30 particles with the image-screened repulsion 1/r − 1/√(r² + 1) in a periodic 2D cell

30 identical classical particles lie in a periodic cell of area 30, which is a square. They and their images interact by v(r) = 1/r − 1/√(r² + 1). Enclose e₀, the least value of the energy per particle e.

Bounds, including those on the frustration, are rounded outwards (lower ones down, upper ones up). Gaps come from the printed bounds.

The edges are 5.477, 5.477, and the wave exp(2πik·x) with indices (n₁ n₂) has k² = q/30, where q = n₁² + n₂². Take Ewald's split v = s + w with s = ∫ exp(−τr²) (1 − exp(−τ)) dτ/√(πτ) over τ > π, and let a hat denote the Fourier transform. Then e = b + ½ Σ s(r) + ½ Σ m ŵ(k). The first sum is over a particle's partners and images, averaged over particles, and the second over k ≠ 0, with m = |Σ exp(2πik·x)|²/900. The constant is b = [ŵ(0) − w(0)]/2 = 1.640419628. Both sums are nonnegative, so e₀ ≥ 1.6404.

A Bravais lattice fits if its reciprocal basis has integer indices with determinant ±30. The best found are:
basis | q | first three r (partners) | ½ Σ s | ½ Σ m ŵ | e, at most
(3 5) (3 −5) | 34, 34 | 1.065 (4), 1.095 (2), 1.826 (2) | 0.0193484392 | 0.0181906601 | 1.677958728
(2 5) (6 0) | 29, 36 | 0.983 (2), 1.095 (2), 1.169 (2) | 0.02185 | 0.02045 | 1.68272
(1 5) (6 0) | 26, 36 | 0.931 (2), 1.095 (2), 1.291 (2) | 0.02696 | 0.02506 | 1.6925
(5 0) (2 −6) | 25, 40 | 0.913 (2), 1.155 (2), 1.225 (2) | 0.02865 | 0.02656 | 1.6957
None of 304 numerical descents beats the first.

Following Delsarte and Yudin, move a function g(x) = Σ g_k cos(2πk·x)/30 from the first sum to the second. Both stay nonnegative if g lies below s summed over images and g_k ≥ −ŵ(k), and the bound rises by [g₀ − g(0)]/2. Linear programs find g, and Taylor bounds on boxes prove the inequality. Gaps are relative to the 0.0375 between b and the upper bound. Unused waves have g_k = 0, so their ½ Σ m ŵ is dropped, which is listed for the best trial on the same scale. The relaxed (dual) optimum can give an unused wave an impossible m ≤ −0.002, and the first with k² < 5.5 is named.
q up to | waves | lower bound | gap | dropped | violated | seconds
10 | 36 | 1.6462 | 85% | 49% | m(3 2) = −0.51 | 0.05
20 | 68 | 1.6583 | 52% | 49% | m(4 3) = −0.18 | 0.1
32 | 100 | 1.6592 | 50% | 49% | m(6 3) = −0.075 | 0.07
65 | 212 | 1.677754 | 0.55% | under 0.1% | m(8 2) = −0.13 | 0.4 (second of two passes)
100 | 316 | 1.67795599 | 0.0073% | under 0.1% | m(10 3) = −0.0024 | 0.4 (second of two passes)
149 | 480 | 1.677958636 | 0.00025% | under 0.1% | – | 0.9 (second of two passes)
So 1.677958636 ≤ e₀ ≤ 1.677958728. The smallest gaps also reflect the solver's tolerance, which tightens from row to row.

Some waves of the best certificate, with m averaged over those related by symmetry (uncertified; 0 means zero within the solvers' tolerance):
indices | number | q | k | ŵ | ŵ + g_k | m, relaxed | m, trial
(1 0) | 4 | 1 | 0.183 | 1.81 | 1.84 | 0 | 0
(1 1) | 4 | 2 | 0.258 | 1.25 | 1.27 | 0 | 0
(2 0) | 4 | 4 | 0.365 | 0.717 | 0.723 | 0 | 0
(4 1) | 8 | 17 | 0.753 | 0.0692 | 0.0455 | 0 | 0
(3 3) | 4 | 18 | 0.775 | 0.0595 | 0.0362 | 0 | 0
(4 2) | 8 | 20 | 0.816 | 0.0444 | 0.0223 | 0 | 0
(4 3) | 8 | 25 | 0.913 | 0.0219 | 0.00484 | 0 | 0
(5 0) | 4 | 25 | 0.913 | 0.0219 | 0.00528 | 0 | 0
(5 1) | 8 | 26 | 0.931 | 0.0191 | 0.0032 | 0 | 0
(5 2) | 8 | 29 | 0.983 | 0.0127 | 2.2×10⁻⁷ | 0 | 0
(4 4) | 4 | 32 | 1.033 | 0.00853 | 1.4×10⁻⁷ | 0 | 0
(5 3) | 8 | 34 | 1.065 | 0.00656 | 0 | 0.50 | 0.50
(6 0) | 4 | 36 | 1.095 | 0.00506 | 0 | 0.50 | 0.50
(6 1) | 8 | 37 | 1.111 | 0.00445 | 4.1×10⁻⁸ | 0 | 0
(6 2) | 8 | 40 | 1.155 | 0.00304 | 3.6×10⁻⁷ | 0 | 0
(5 4) | 8 | 41 | 1.169 | 0.00267 | 0.00074 | 0 | 0
(6 3) | 8 | 45 | 1.225 | 0.00162 | 0.0011 | 0 | 0
(7 0) | 4 | 49 | 1.278 | 0.000987 | 0.0023 | 0 | 0
(5 5) | 4 | 50 | 1.291 | 0.000873 | 0.0018 | 0 | 0
(7 1) | 8 | 50 | 1.291 | 0.000873 | 0.0020 | 0 | 0

The infinite triangular crystal has e = 1.677798220. This cell provably frustrates it, by between 0.000160 and 0.000161 per particle.